Casimir bounds for spins 3/2 on a polyhedron of 4 triangles, 6 pentagons and 1 hexagon

All 15 sites have spin s = 3/2. H = Σ J Sᵢ·Sⱼ over 24 bonds:
J = 1 on the path 1–2–…–15, 1–3, 1–6, 2–8, 4–9, 5–11, 5–12, 7–13, 7–14, 9–15, 10–15
Bound E₀, the lowest of its 1.1×10⁹ energies, by splitting H into solvable pieces.

Bounds are rounded outwards (lower ones down, upper ones up). Gaps, the slack and its shares come from the printed numbers.

If H is a sum of pieces, E₀ is at least the sum of their lowest eigenvalues. S(A) sums the spins on the sites A, so S(A)² = Σ s(s+1) + 2Σ Sᵢ·Sⱼ. Two such spins of sizes a and b, coupled to c (written a ⊗ b → c), have S(A)·S(B) = [c(c+1) − a(a+1) − b(b+1)]/2. Images are under the 6 symmetries generated by (1 2)(5 9)(6 8)(10 11)(12 15)(13 14) and (1 2 3)(4 6 8)(5 7 9)(10 12 14)(11 13 15).

Minimizing each bond, E₀ ≥ −24×(3/2)×(3/2 + 1) = −90. That would need S₅·S(4,6,11,12) = −4×3.75 = −15, below its minimum −10.5.

A star is a site with some of its neighbours. A linear program shares the couplings among stars:
  0.5 S₅·S(4,6,11,12) ≥ −0.5×(3/2)×(6 + 1) = −5.25; likewise S₇·S(6,8,13,14) and S₉·S(4,8,10,15)
  0.5 S₁·S(2,3,6) ≥ −0.5×(3/2)×(9/2 + 1) = −4.125; likewise S₂·S(1,3,8) and S₃·S(1,2,4)
  0.5 S₄·S(3,5,9) ≥ −0.5×(3/2)×(9/2 + 1) = −4.125; likewise S₆·S(1,5,7) and S₈·S(2,7,9)
  0.5 S₁₀·S(9,11,15) ≥ −0.5×(3/2)×(9/2 + 1) = −4.125 [6 images]
Pairs in several pieces get their full J: 2×0.5 = 1 on 1–2, 1–6, 4–5, 5–11, 10–11, 10–15 (and pairs equivalent by symmetry). So E₀ ≥ −3×5.25 − 3×4.125 − 3×4.125 − 6×4.125 = −65.25. No weights do better: ⟨Sᵢ·Sⱼ⟩ = −3 on 1–2, 1–3, 2–3, 4–5, 4–9, 5–6, 6–7, 7–8, 8–9; −2.25 on 1–6, 2–8, 3–4, 5–11, 5–12, 7–13, 7–14, 9–10, 9–15, 10–11, 12–13, 14–15; −3.75 on 10–15, 11–12, 13–14 obeys all such inequalities at this energy. But it makes S(1,2,3)² = 11.25 + 2×(−3×3) = −6.75, below its minimum 0.75.

Adding triangles:
  S₄·S(3,5,9) ≥ −(3/2)×(9/2 + 1) = −8.25; likewise S₆·S(1,5,7) and S₈·S(2,7,9)
  0.5 S(1,2,3)² ≥ 0.5×(1/2)×(3/2) = 0.375
  0.5 S(5,11,12)² ≥ 0.5×(1/2)×(3/2) = 0.375; likewise S(7,13,14)² and S(9,10,15)²
  S₁₀·S₁₁ ≥ −(3/2)×(3/2 + 1) = −3.75; likewise S₁₂·S₁₃ and S₁₄·S₁₅
Subtract the squares' s(s+1) terms, 6×3.75 = 22.5. So E₀ ≥ −3×8.25 + 0.375 + 3×0.375 − 3×3.75 − 22.5 = −57.

Any state's mean energy bounds E₀ from above. A collinear state with 2, 4, 6, 8, 10, 12, 14 down frustrates 1–3, 2–8, 5–11, 7–13, 9–15 and gives −19×2.25 + 5×2.25 = −31.5. In a coupled state Sᵢ acts as gᵢS(A) (projection theorem), with g = 1 at first. Joining A to B adds the energy K times the product S(A)·S(B), where K = Σ J gᵢgⱼ over the bonds between them:
  Align S(1,2) to 3: g = 1/2, inner bonds 1×2.25 = 2.25.
  Align S(5,9) to 3: g = 1/2.
  Align S(11,15) to 3: g = 1/2.
  Align S(12,14) to 3: g = 1/2.
  S(1,2) with S₃, 3 ⊗ 3/2 → 3/2: product (3.75 − 12 − 3.75)/2 = −6, K = 2×1×(1/2) = 1, energy −6; g scales by (12 − 6)/3.75 = 8/5 and −3/5.
  S₄ with S(5,9), 3/2 ⊗ 3 → 3/2: product (3.75 − 3.75 − 12)/2 = −6, K = 2×1×(1/2) = 1, energy −6; g scales by (3.75 − 6)/3.75 = −3/5 and 8/5.
  S₁₀ with S(11,15), 3/2 ⊗ 3 → 3/2: product (3.75 − 3.75 − 12)/2 = −6, K = 2×1×(1/2) = 1, energy −6; g scales by (3.75 − 6)/3.75 = −3/5 and 8/5.
  S(10,11,15) with S₁₃, 3/2 ⊗ 3/2 → 3: product (12 − 3.75 − 3.75)/2 = 2.25, K = 0, energy 0; g scales by 1/2 and 1/2.
  S(1,2,3) with S₇, 3/2 ⊗ 3/2 → 3: product (12 − 3.75 − 3.75)/2 = 2.25, K = 0, energy 0; g scales by 1/2 and 1/2.
  S(1,2,3,7) with S(4,5,9), 3 ⊗ 3/2 → 9/2: product (24.75 − 12 − 3.75)/2 = 4.5, K = 1×(−3/5)×(−3/10) = 0.18, energy 0.81; g scales by (12 + 4.5)/24.75 = 2/3 and 1/3.
  S(10,11,13,15) with S(12,14), 3 ⊗ 3 → 1: product (2 − 12 − 12)/2 = −11, K = 2×1×(2/5)×(1/2) + 2×1×(1/2)×(1/2) = 0.9, energy −9.9; g scales by 1/2 and 1/2.
  S(1…5,7,9) with S₈, 9/2 ⊗ 3/2 → 3: product (12 − 24.75 − 3.75)/2 = −8.25, K = 2×1×(4/15) + 1×(1/3) = 13/15, energy −7.15; g scales by (24.75 − 8.25)/12 = 11/8 and −3/8.
  S(1…5,7,8,9) with S₆, 3 ⊗ 3/2 → 3/2: product (3.75 − 12 − 3.75)/2 = −6, K = 2×1×(11/30) + 1×(11/24) = 143/120, energy −7.15; g scales by (12 − 6)/3.75 = 8/5 and −3/5.
  S(1…9) with S(10…15), 3/2 ⊗ 1 → 1/2: product (0.75 − 3.75 − 2)/2 = −2.5, K = 2×1×(1/5)×(44/75) + 1×(1/4)×(44/75) + 2×1×(1/4)×(11/15) + 1×(−3/20)×(44/75) = 0.66, energy −1.65.
So E₀ ≤ 2.25 − 3×6 + 0.81 − 9.9 − 2×7.15 − 1.65 = −40.79, with S = 1/2.

method | certified E₀ | relative gap to −44.269
24 bonds | ≥ −90.000 | 103%
+ 81 stars | ≥ −65.250 | 47%
+ 4 triangles | ≥ −57.000 | 29%
+ mixtures of S(A)², S(B)², S(A)·S(B) on pairs, ≤ 6 connected sites, stars or bicliques (0.3 s) | ≥ −50.884 | 15%
SDP, ⟨O†O⟩ ≥ 0 for O linear in the spins (22 moments, <0.1 s) | ≥ −58.380 | 32%
SDP, O quadratic (996 moments, 2 s) | ≥ −46.400 | 4.8%
collinear | ≤ −31.500 | 29%
coupled | ≤ −40.790 | 7.9%
matrix-product state (80 multiplets kept, S = 1/2, 4 s) | ≤ −44.269 | 0

Uncertified ⟨Sᵢ·Sⱼ⟩, averaged over images, in the matrix-product state (coupled state in brackets): −1.44 (−1.25) on 1–2, −1.98 (−1.20) on 1–6, −2.40 (−2.65) on 4–5, −0.78 (−0.28) on 5–11, −2.60 (−2.65) on 10–11, −2.37 (−2.65) on 10–15. The last split's slack, −44.269 + 57 = 12.731, divides among its pieces by how far their means in that state (from unrounded correlations) exceed their minima:
piece | mean | minimum | share with images
S₄·S(3,5,9) | −6.78 | −8.25 | 35%
0.5 S(5,11,12)² | 1.7 | 0.375 | 31%
S₁₀·S₁₁ | −2.6 | −3.75 | 27%
0.5 S(1,2,3)² | 1.29 | 0.375 | 7%